Casimir bounds for spins 1 on an octagonal antiprism

All 16 sites have spin s = 1. H = Σ J Sᵢ·Sⱼ over 32 bonds:
J = 2 on 1–2, 1–8, 2–3, 3–4, 4–5, 5–6, 6–7, 7–8, 9–10, 9–16, 10–11, 11–12, 12–13, 13–14, 14–15, 15–16
J = 1 on 1–9, 1–10, 2–10, 2–11, 3–11, 3–12, 4–12, 4–13, 5–13, 5–14, 6–14, 6–15, 7–15, 7–16, 8–9, 8–16
Bound E₀, the lowest of its 4.3×10⁷ energies, by splitting H into solvable pieces.

Bounds are rounded outwards (lower ones down, upper ones up). Gaps, the slack and its shares come from the printed numbers.

If H is a sum of pieces, E₀ is at least the sum of their lowest eigenvalues. S(A) sums the spins on the sites A, so S(A)² = Σ s(s+1) + 2Σ Sᵢ·Sⱼ. Two such spins of sizes a and b, coupled to c (written a ⊗ b → c), have S(A)·S(B) = [c(c+1) − a(a+1) − b(b+1)]/2. Images are under the 32 symmetries generated by (2 8)(3 7)(4 6)(9 10)(11 16)(12 15)(13 14), (1 2 3 4 5 6 7 8)(9 10 11 12 13 14 15 16) and (1 9 8 16 7 15 6 14 5 13 4 12 3 11 2 10).

Minimizing each bond, E₀ ≥ −16×2×1×(1 + 1) − 16×1×(1 + 1) = −96. That would need S₁·S(2,8,9,10) = −4×2 = −8, below its minimum −5.

A star is a site with some of its neighbours. A linear program shares the couplings among stars:
  0.5 S₁·S(2,8,9) ≥ −0.5×1×(3 + 1) = −2 [32 images]
Pairs in several pieces get their full J: 4×0.5 = 2 on 1–2; 2×0.5 = 1 on 1–9 (and pairs equivalent by symmetry). So E₀ ≥ −32×2 = −64. No weights do better: ⟨Sᵢ·Sⱼ⟩ = −1.5 on 1–2; −1 on 1–9 (and images) obeys all such inequalities at this energy. But it makes S(1,2,10)² = 6 + 2×(−1.5 − 2×1) = −1, below its minimum 0.

Adding triangles:
  0.75 S₁·S(2,8) ≥ −0.75×1×(2 + 1) = −2.25 [16 images]
  0.25 S(1,2,10)² ≥ 0 [16 images]
Pairs in several pieces get their full J: 2×0.75 + 0.5 = 2 on 1–2; 2×0.5 = 1 on 1–9 (and pairs equivalent by symmetry). Subtract the squares' s(s+1) terms, 12×2 = 24. So E₀ ≥ −16×2.25 − 24 = −60. Bicliques such as S(1,9)·S(8,10) gain nothing.

S(A)², S(B)² and S(A)·S(B) commute, so mixed pieces are solvable too, bonded or not:
  −0.07 S₁·S(3,9,10,11,16) + 0.015 S(3,9,10,11,16)² is least at 1 ⊗ 2 → 3: −0.07×2 + 0.015×6 = −0.05 [32 images]
  −0.01 S(1,2)·S(9,14,15,16) + 0.005 S(1,2)² + 0.005 S(9,14,15,16)² is least at 0 ⊗ 0 → 0: −0.01×0 + 0.005×0 + 0.005×0 = 0 [32 images]
  −0.02 S(1,13)·S(3,4,10,11) + 0.01 S(3,4,10,11)² is least at 2 ⊗ 2 → 4: −0.02×4 + 0.01×6 = −0.02 [16 images]
  0.48 S₁·S(2,8,9,10) + 0.08 S(2,8,9,10)² is least at 1 ⊗ 3 → 2: 0.48×(−4) + 0.08×12 = −0.96 [16 images]
  −0.02 S(1,2)·S(4,11,12) + 0.01 S(1,2)² + 0.005 S(4,11,12)² is least at 2 ⊗ 3 → 5: −0.02×6 + 0.01×6 + 0.005×12 = 0 [32 images]
  0.26 S₁·S(2,8) − 0.05 S(2,8)² is least at 1 ⊗ 2 → 1: 0.26×(−3) − 0.05×6 = −1.08 [16 images]
Pairs in several pieces get their full J: 2×0.48 + 2×0.26 + 0.16 + 6×0.03 + 4×0.02 + 10×0.01 = 2 on 1–2; 0.16 + 4×0.03 + 4×0.01 − 4×0.02 − 2×0.07 − 0.1 = 0 on 1–3; 2×0.03 + 2×0.01 − 4×0.02 = 0 on 1–4; 2×0.48 + 2×0.16 + 2×0.03 + 0.02 + 2×0.01 − 2×0.01 − 4×0.02 − 4×0.07 = 1 on 1–9; 2×0.16 + 2×0.03 + 2×0.02 + 2×0.01 − 4×0.01 − 6×0.02 − 4×0.07 = 0 on 1–11; 2×0.03 + 0.02 − 4×0.01 − 2×0.02 = 0 on 1–12; 2×0.03 − 6×0.01 = 0 on 1–13 (and pairs equivalent by symmetry). Subtract the squares' s(s+1) terms, 8.64×2 = 17.28. So E₀ ≥ −32×0.05 − 16×0.02 − 16×0.96 − 16×1.08 − 17.28 = −51.84.

Any state's mean energy bounds E₀ from above. A collinear state with 2, 4, 6, 8, 9, 11, 13, 15 down frustrates 1–10, 2–11, 3–12, 4–13, 5–14, 6–15, 7–16, 8–9 and gives −16×2 − 8×1 + 8×1 = −32. In a coupled state Sᵢ acts as gᵢS(A) (projection theorem), with g = 1 at first. Joining A to B adds the energy K times the product S(A)·S(B), where K = Σ J gᵢgⱼ over the bonds between them:
  Align S(2,8) to 2: g = 1/2.
  Align S(5,7) to 2: g = 1/2.
  Align S(10,12) to 2: g = 1/2.
  Align S(13,15) to 2: g = 1/2.
  S(10,12) with S₁₁, 2 ⊗ 1 → 1: product (2 − 6 − 2)/2 = −3, K = 2×2×(1/2) = 2, energy −6; g scales by (6 − 3)/2 = 3/2 and −1/2.
  S(5,7) with S₆, 2 ⊗ 1 → 1: product (2 − 6 − 2)/2 = −3, K = 2×2×(1/2) = 2, energy −6; g scales by (6 − 3)/2 = 3/2 and −1/2.
  S₁ with S(2,8), 1 ⊗ 2 → 1: product (2 − 2 − 6)/2 = −3, K = 2×2×(1/2) = 2, energy −6; g scales by (2 − 3)/2 = −1/2 and 3/2.
  S(10,11,12) with S₁₆, 1 ⊗ 1 → 2: product (6 − 2 − 2)/2 = 1, K = 0, energy 0; g scales by 1/2 and 1/2.
  S(13,15) with S₁₄, 2 ⊗ 1 → 1: product (2 − 6 − 2)/2 = −3, K = 2×2×(1/2) = 2, energy −6; g scales by (6 − 3)/2 = 3/2 and −1/2.
  S₉ with S(13,14,15), 1 ⊗ 1 → 2: product (6 − 2 − 2)/2 = 1, K = 0, energy 0; g scales by 1/2 and 1/2.
  S₃ with S(5,6,7), 1 ⊗ 1 → 2: product (6 − 2 − 2)/2 = 1, K = 0, energy 0; g scales by 1/2 and 1/2.
  S(9,13,14,15) with S(10,11,12,16), 2 ⊗ 2 → 0: product (0 − 6 − 6)/2 = −6, K = 2×2×(3/8)×(1/2) + 2×(1/2)×(1/2) + 2×(3/8)×(3/8) = 49/32, energy −9.1875.
  S(1,2,8) with S₄, 1 ⊗ 1 → 2: product (6 − 2 − 2)/2 = 1, K = 0, energy 0; g scales by 1/2 and 1/2.
  S(1,2,4,8) with S(3,5,6,7), 2 ⊗ 2 → 0: product (0 − 6 − 6)/2 = −6, K = 2×2×(3/8)×(1/2) + 2×(1/2)×(1/2) + 2×(3/8)×(3/8) = 49/32, energy −9.1875.
So E₀ ≤ −4×6 − 2×9.1875 = −42.375, with S = 0.

method | certified E₀ | relative gap to −45.823
32 bonds | ≥ −96.000 | 110%
+ 176 stars | ≥ −64.000 | 40%
+ 16 triangles | ≥ −60.000 | 31%
+ 16 bicliques | ≥ −60.000 | 31%
144 pieces as above | ≥ −51.840 | 13%
best mixed pieces found on pairs, ≤ 6 connected sites, stars or bicliques (<0.1 s) | ≥ −51.357 | 12%
SDP, ⟨O†O⟩ ≥ 0 for O linear in the spins (8 moments, <0.1 s) | ≥ −64.001 | 40%
SDP, O quadratic (284 moments, 0.4 s) | ≥ −46.703 | 1.9%
collinear | ≤ −32.000 | 30%
coupled | ≤ −42.375 | 7.5%
matrix-product state (80 multiplets kept, S = 0, 2 s) | ≤ −45.823 | 0

Uncertified ⟨Sᵢ·Sⱼ⟩, averaged over images, in the matrix-product state (coupled state in brackets): −1.398 (−1.324) on 1–2, −0.067 (0.000) on 1–9. The last split's slack, −45.823 + 51.84 = 6.017, divides among its pieces by how far their means in that state (from unrounded correlations) exceed their minima:
piece | mean | minimum | share with images
0.48 S₁·S(2,8,9,10) + 0.08 S(2,8,9,10)² | −0.853 | −0.96 | 28%
−0.07 S₁·S(3,9,10,11,16) + 0.015 S(3,9,10,11,16)² | −0.0096 | −0.05 | 21%
0.26 S₁·S(2,8) − 0.05 S(2,8)² | −1.005 | −1.08 | 20%
−0.02 S(1,2)·S(4,11,12) + 0.01 S(1,2)² + 0.005 S(4,11,12)² | 0.025 | 0 | 13%
−0.02 S(1,13)·S(3,4,10,11) + 0.01 S(3,4,10,11)² | 0.019 | −0.02 | 10%
−0.01 S(1,2)·S(9,14,15,16) + 0.005 S(1,2)² + 0.005 S(9,14,15,16)² | 0.012 | 0 | 6%
Rounding makes the shares total 98%.